Weighted clusters for the transverse-field Ising ferromagnet on the PtS net, h = 2

Spins 1/2 with Pauli matrices X, Y, Z sit on the infinite PtS net (square-planar and tetrahedral sites). Its 3D cell has four sites (A1, A2, B1, B2), and B1(0,1,0) is B1 shifted by (0,1,0) cells. Each cell's eight bonds are equivalent, with J = −1: A1–B1, A1–B1(0,1,0), A1–B2, A1–B2(0,1,0), A2–B1, A2–B1(1,0,0), A2–B2(0,0,−1), A2–B2(1,0,−1).
H = Σ J ZᵢZⱼ − h Σ Xᵢ counts each bond once, with h = 2. Bound the ground-state energy per site, e.

Bounds are rounded outwards (lower ones down, upper ones up). Gaps and percentages come from the printed numbers.

Let z be the mean of ⟨ZZ⟩ over the bonds and x(A), x(B) those of ⟨X⟩ over each letter's sites. Then e = −2z − x(A) − x(B). A site's X term anticommutes with its half of its bonds, of norm 2 at an A site and 2 at a B site. Their squares add, so e ≥ −(1/2)√(2² + 2²) − (1/2)√(2² + 2²) ≥ −2.8285.

Any state bounds e from above. These repeat a unit along the given cell vectors, perhaps with commuting or disjoint gates on top, so that interval arithmetic can evaluate them on the infinite lattice.
optimized unit | repeated by | e ≤
four unentangled spins | (1,0,0) (0,1,0) (0,0,1) | −2.5 + 10⁻⁶
four spins with 8 commuting gates exp(−iθSᶻSᶻ), one a bond, in local axes | (1,0,0) (0,1,0) (0,0,1) | −2.5104
one 16-site cluster | (1,0,1) (1,0,−1) (0,2,0) | −2.5066
one 16-site cluster joined by three 4-site and one 3-site gate | (2,0,0) (1,−2,0) (0,0,1) | −2.5108

For Anderson's cluster bound, spread one cell's total couplings, −8 for z, −4 for x(A) and −4 for x(B), over the matching terms in a cluster, to make an operator W. Averaged over its symmetry copies, ⟨W⟩ = 4e in the ground state, so e ≥ λ/4 for its lowest eigenvalue λ. The weights can be tuned, and other terms added with weights that cancel over equivalent places, since neither changes that average. These are six of 50 clusters tried with tuned weights, each the best trade-off of bound and simplicity in its size range, except III, picked as a weaker contrast:
I, A1 with its four neighbours: A1, B1, B2, B1(0,1,0), B2(0,1,0)
II, A1 with its four neighbours and two further sites: A1, B1, B2, B1(0,1,0), B2(0,1,0), A1(0,1,0), A1(0,−1,0)
III, an octagon: A1, B1, A2, B1(1,0,0), A1(1,0,0), B1(1,1,0), A2(0,1,0), B1(0,1,0)
IV, B1 with its four neighbours and four further sites: B1, A1, A2, A1(0,−1,0), A2(−1,0,0), B1(1,0,0), B1(−1,0,0), B1(0,1,0), B1(0,−1,0)
V, B1 with its four neighbours and six further sites: B1, A1, A2, A1(0,−1,0), A2(−1,0,0), B2, B2(0,0,−1), B1(1,0,0), B1(−1,0,0), B1(0,1,0), B1(0,−1,0)
VI, a square with its eight neighbours and two further sites: A1, B1, A1(0,−1,0), B2, A2, A2(−1,0,0), A2(0,0,1), A2(−1,0,1), B1(0,0,1), B2(0,0,−1), B1(0,1,0), B1(0,−1,0), B2(0,1,0), B2(0,−1,0)

The table has certified lower bounds on e, with the number of free weights in brackets. The gap is from a row's best bound to the best trial state's energy, relative to that energy's magnitude, 2.5108.
cluster | sites | bonds | equal weights | tuned weights | added pair terms | added three-site terms | gap | seconds
I | 5 | 4 | −2.5653 | none free | none free | none free | 2.2% | <0.1
II | 7 | 8 | −2.5730 | −2.5370 (2) | −2.5369 (4) | −2.5369 (11) | 1.0% | 0.3
III | 8 | 8 | −2.5630 | none free | none free | none free | 2.1% | <0.1
IV | 9 | 8 | −2.6252 | −2.5288 (2) | −2.5287 (4) | −2.5287 (6) | 0.71% | 0.3
V | 11 | 12 | −2.5833 | −2.5209 (4) | −2.5197 (8) | −2.5195 (19) | 0.35% | 2
VI | 14 | 16 | −2.6014 | −2.5163 (6) | −2.5133 (24) | not run | 0.10% | 24
On VI, tuned weights close 94% of the gap from −2.6014 and added pair terms 3.3%. The 7 sites of II beat the 8 of III by 0.0261.

Number the sites of V from 1 to 11. Each row's terms share its weight evenly.
for | terms | equal weight | mean in a ground state of that W | tuned weight
z | 1–2, 1–3, 1–4, 1–5 | −8/3 | 0.764 | −5.2
z | 2–6, 3–7, 4–6, 5–7 | −8/3 | 0.714 | −1.5
z | 2–10, 3–8, 4–11, 5–9 | −8/3 | 0.595 | −1.3
x(A) | 2, 3, 4, 5 | −4 | 0.568 | −4
x(B) | 1 | −4/7 | 0.325 | −2.6
x(B) | 6, 7 | −8/7 | 0.535 | −0.8
x(B) | 8, 9, 10, 11 | −16/7 | 0.758 | −0.6
Equal weights let x(B) be 0.325 on site 1 but 0.758 on the equivalent site 8. Tuning gives these two terms the weights −2.6 and −0.15, and both means become 0.551 in a mixture of the tuned W's lowest states. With these rounded weights, interval Cholesky factorization proves W ≥ −10.0847, so e ≥ −2.5212. The table's −2.5209 comes from a separate certificate, with the weights tuned to seven decimals.

That optimum still tells apart operators that the lattice makes equivalent. Added terms equalize the set below, the best of up to four tried, using two of the four further free weights.
added terms | mean beforehand | weight
Y₁Y₂, Y₁Y₃, Y₁Y₄, Y₁Y₅ | −0.088 | −0.5
Y₂Y₆, Y₃Y₇, Y₄Y₆, Y₅Y₇ | −0.071 | 0.4
Y₂Y₁₀, Y₃Y₈, Y₄Y₁₁, Y₅Y₉ | −0.071 | 0.1
The seven earlier weights are now −6.5, −0.4, −1.1, −4, −3.3, −0.2, −0.5. With this rounding, W ≥ −10.0796, so e ≥ −2.5199, a gain of 0.0013. The table's −2.5197 comes from a separate certificate, with all eight free weights tuned to seven decimals.

The best lower bound is the table's entry for VI with added pair terms, whose certificate isn't printed. So −2.5133 ≤ e ≤ −2.5108, which is 0.0108 to 0.0133 below the unentangled state's −2.5. Quantum Monte Carlo on 1024 sites at temperature 1/10 gives an uncertified −2.5113 ± 0.0005.
uncertified mean | optimum of cluster VI | best trial state | difference × coefficient in e
z | 0.7248 | 0.7331 | −0.0166
x(A) | 0.5315 | 0.5223 | 0.0092
x(B) | 0.5321 | 0.5223 | 0.0098
The last column adds up to 0.0024, which differs from cluster VI's gap of 0.0025 owing to rounding.

Retuning cluster V, without added terms, at other values of h gives these bounds, beside its uncertified means:
h | e ≥ | z | x(A) | x(B)
0.5 | −2.0314 | 0.98 | 0.13 | 0.13
1 | −2.1261 | 0.94 | 0.25 | 0.26
1.5 | −2.2868 | 0.85 | 0.39 | 0.39
2.5 | −2.8439 | 0.50 | 0.74 | 0.74
3 | −3.2482 | 0.33 | 0.87 | 0.86
4 | −4.1637 | 0.19 | 0.95 | 0.94
Used as a trial state at another h, the original ground state has energy e + (−0.5 x(A) − 0.5 x(B))(h − 2), which can't be below that row's bound. Since e ≤ −2.5108, h = 2.5 gives 0.5 x(A) + 0.5 x(B) ≤ (−2.8439 + 2.5108)/(−0.5) ≤ 0.667 and h = 1.5 gives 0.5 x(A) + 0.5 x(B) ≥ (−2.2868 + 2.5108)/0.5 ≥ 0.448.